Barta and Temple with polynomials for a quadratic-plus-quartic potential in a box

(a) A particle in the interval |x| < 1, with ψ = 0 on the boundary, has H = −d²/dx² + V with V = 12x² − 2x⁴ (ħ²/2m = 1). E₀ is its lowest energy among odd states. Enclose E₀.
(b) As in (a), with V = 12x² − 8x⁴.
(c) As in (a), with V = 12x² − 12x⁴.

Bounds are rounded outwards (lower ones down, upper ones up), the second level without V is rounded down, and energy variances are rounded up. Gaps and percentages come from the rounded numbers as printed.

(a) Writing ψ = xf(|x|) makes f a radial function in 3 dimensions, with ∇²f = f″ + 2f′/x and weight x². Below, x stands for |x|.

If f > 0 inside, Barta's inequality gives E₀ ≥ inf U, where U = Hf/f.

For f = (1 − x²)(1 − 3x²/7) = 1 − 10x²/7 + 3x⁴/7, Hf = 60/7 + 24x²/7 − 134x⁴/7 + 8x⁶ − 6x⁸/7, and
  (7 − 3x²)(U − 60/7) = 768x²/7 − 50x⁴ + 6x⁶ = 6x²(x² − 25/6)² + 233x²/42 ≥ 0
so E₀ ≥ 60/7 > 8.571.

For f = (1 − x²)(1 − 17x²/16 + 9x⁴/16) = 1 − 33x²/16 + 13x⁴/8 − 9x⁶/16, Hf = 99/8 − 41x²/2 − 25x⁴/8 + 189x⁶/8 − 10x⁸ + 9x¹⁰/8, and
  (1 − x)(1 + x)(16 − 17x² + 9x⁴)(U − 121/10) = 22/5 + 713x²/10 − 1823x⁴/5 + 4869x⁶/10 − 160x⁸ + 18x¹⁰ = (x² − 1/2)²[18x²(x² − 71/18)² + 422/65 + 5431x²/90] + (125/26)(x² − 19/25)² ≥ 0
so E₀ ≥ 121/10 = 12.1.

Without V the second level of this sector is 4π² > 39. As
  V = 12x² − 2x⁴ = x²(12 − 2x²) ≥ 0
H's second level is E₁ ≥ 39 = ρ. If E₁ ≥ ρ, then (H − E₀)(H − ρ) ≥ 0, so a state of mean energy η < ρ and variance σ² gives Temple's bounds η − σ²/(ρ − η) ≤ E₀ ≤ η.

For f = 1 − 3x²/2 + x⁴/2, (H − 13)f = −4 + 43x²/2 − 53x⁴/2 + 9x⁶ − x⁸. Averaging over the normalized measure, ⟨xⁿ⟩ = 3/(n + 3). Then
  ‖f‖² = ⟨1 − 3x² + 13x⁴/4 − 3x⁶/2 + x⁸/4⟩ = 1 − 9/5 + 39/28 − 1/2 + 3/44 = 62/385
  (f, (H − 13)f) = ⟨−4 + 55x²/2 − 243x⁴/4 + 119x⁶/2 − 111x⁸/4 + 6x¹⁰ − x¹²/2⟩ = −4 + 33/2 − 729/28 + 119/6 − 333/44 + 18/13 − 1/10 = 211/15015
  ‖(H − 13)f‖² = ⟨16 − 172x² + 2697x⁴/4 − 2423x⁶/2 + 4389x⁸/4 − 520x¹⁰ + 134x¹² − 18x¹⁴ + x¹⁶⟩ = 16 − 516/5 + 8091/28 − 2423/6 + 1197/4 − 120 + 134/5 − 54/17 + 3/19 = 32639/33915
so η = 13 + (211/15015)/(62/385) = 31645/2418 and σ² = (32639/33915)/(62/385) − (211/2418)² < 5.97. Thus E₀ ≥ 31645/2418 − 5.97/(39 − 31645/2418) > 12.856.

So 12.856 ≤ E₀ ≤ 13.088, a gap of 2.3% of the kinetic energy (9.99). Numerically (uncertified) E₀ ≈ 12.9093. On the same scale the lower bounds 8.571, 12.100 and 12.856 miss it by 43%, 8.1% and 0.53%, and the upper by 1.8%.

(b) For f = (1 − x²)(1 − 3x²/7) = 1 − 10x²/7 + 3x⁴/7, Hf = 60/7 + 24x²/7 − 176x⁴/7 + 116x⁶/7 − 24x⁸/7, and
  (7 − 3x²)(U − 60/7) = 768x²/7 − 92x⁴ + 24x⁶ = 24x²(x² − 23/12)² + 905x²/42 ≥ 0
so E₀ ≥ 60/7 > 8.571.

For f = (1 − x²)(1 − 11x²/12 + 5x⁴/12) = 1 − 23x²/12 + 4x⁴/3 − 5x⁶/12, Hf = 23/2 − 44x²/3 − 27x⁴/2 + 94x⁶/3 − 47x⁸/3 + 10x¹⁰/3, and
  (1 − x)(1 + x)(12 − 11x² + 5x⁴)(U − 23/2) = 177x²/2 − 346x⁴ + 867x⁶/2 − 188x⁸ + 40x¹⁰ = x²(x² − 1/2)²[40(x² − 37/20)² + 9433/230] + (4489/46)x²(x² − 45/67)² ≥ 0
so E₀ ≥ 23/2 = 11.5.

As
  V = 12x² − 8x⁴ = x²(12 − 8x²) ≥ 0
H's second level is E₁ ≥ 39 = ρ.

For f = 1 − 3x²/2 + x⁴/2, (H − 12)f = −3 + 20x² − 32x⁴ + 18x⁶ − 4x⁸. Averaging over the normalized measure, ⟨xⁿ⟩ = 3/(n + 3). Then
  ‖f‖² = ⟨1 − 3x² + 13x⁴/4 − 3x⁶/2 + x⁸/4⟩ = 1 − 9/5 + 39/28 − 1/2 + 3/44 = 62/385
  (f, (H − 12)f) = ⟨−3 + 49x²/2 − 127x⁴/2 + 76x⁶ − 47x⁸ + 15x¹⁰ − 2x¹²⟩ = −3 + 147/10 − 381/14 + 76/3 − 141/11 + 45/13 − 2/5 = 937/15015
  ‖(H − 12)f‖² = ⟨9 − 120x² + 592x⁴ − 1388x⁶ + 1768x⁸ − 1312x¹⁰ + 580x¹² − 144x¹⁴ + 16x¹⁶⟩ = 9 − 72 + 1776/7 − 1388/3 + 5304/11 − 3936/13 + 116 − 432/17 + 48/19 = 557497/969969
so η = 12 + (937/15015)/(62/385) = 29953/2418 and σ² = (557497/969969)/(62/385) − (937/2418)² < 3.42. Thus E₀ ≥ 29953/2418 − 3.42/(39 − 29953/2418) > 12.258.

So 12.258 ≤ E₀ ≤ 12.388, a gap of 1.3% of the kinetic energy (9.92). Numerically (uncertified) E₀ ≈ 12.2982. On the same scale the lower bounds 8.571, 11.500 and 12.258 miss it by 38%, 8.0% and 0.41%, and the upper by 0.91%.

(c) For f = (1 − x²)(1 − 3x²/7) = 1 − 10x²/7 + 3x⁴/7, Hf = 60/7 + 24x²/7 − 204x⁴/7 + 156x⁶/7 − 36x⁸/7, and
  (7 − 3x²)(U − 60/7) = 768x²/7 − 120x⁴ + 36x⁶ = 36x²(x² − 5/3)² + 68x²/7 ≥ 0
so E₀ ≥ 60/7 > 8.571.

For f = (1 − x²)(1 − 5x²/6 + x⁴/3) = 1 − 11x²/6 + 7x⁴/6 − x⁶/3, Hf = 11 − 34x²/3 − 20x⁴ + 36x⁶ − 18x⁸ + 4x¹⁰, and
  (1 − x)(1 + x)(6 − 5x² + 2x⁴)(U − 11) = 53x² − 197x⁴ + 238x⁶ − 108x⁸ + 24x¹⁰ = x²(x² − 2/3)²[24(x² − 19/12)² + 2101/60] + (1849/60)x²(x² − 76/129)² ≥ 0
so E₀ ≥ 11.

As
  V = 12x² − 12x⁴ = 12x²(1 − x²) ≥ 0
H's second level is E₁ ≥ 39 = ρ.

For f = 1 − 3x²/2 + x⁴/2, (H − 12)f = −3 + 20x² − 36x⁴ + 24x⁶ − 6x⁸. Averaging over the normalized measure, ⟨xⁿ⟩ = 3/(n + 3). Then
  ‖f‖² = ⟨1 − 3x² + 13x⁴/4 − 3x⁶/2 + x⁸/4⟩ = 1 − 9/5 + 39/28 − 1/2 + 3/44 = 62/385
  (f, (H − 12)f) = ⟨−3 + 49x²/2 − 135x⁴/2 + 88x⁶ − 60x⁸ + 21x¹⁰ − 3x¹²⟩ = −3 + 147/10 − 405/14 + 88/3 − 180/11 + 63/13 − 3/5 = −191/15015
  ‖(H − 12)f‖² = ⟨9 − 120x² + 616x⁴ − 1584x⁶ + 2292x⁸ − 1968x¹⁰ + 1008x¹² − 288x¹⁴ + 36x¹⁶⟩ = 9 − 72 + 264 − 528 + 6876/11 − 5904/13 + 1008/5 − 864/17 + 108/19 = 91857/230945
so η = 12 + (−191/15015)/(62/385) = 28825/2418 and σ² = (91857/230945)/(62/385) − (191/2418)² < 2.47. Thus E₀ ≥ 28825/2418 − 2.47/(39 − 28825/2418) > 11.829.

So 11.829 ≤ E₀ ≤ 11.922, a gap of 0.94% of the kinetic energy (9.89). Numerically (uncertified) E₀ ≈ 11.8719. On the same scale the lower bounds 8.571, 11.000 and 11.829 miss it by 33%, 8.8% and 0.43%, and the upper by 0.51%.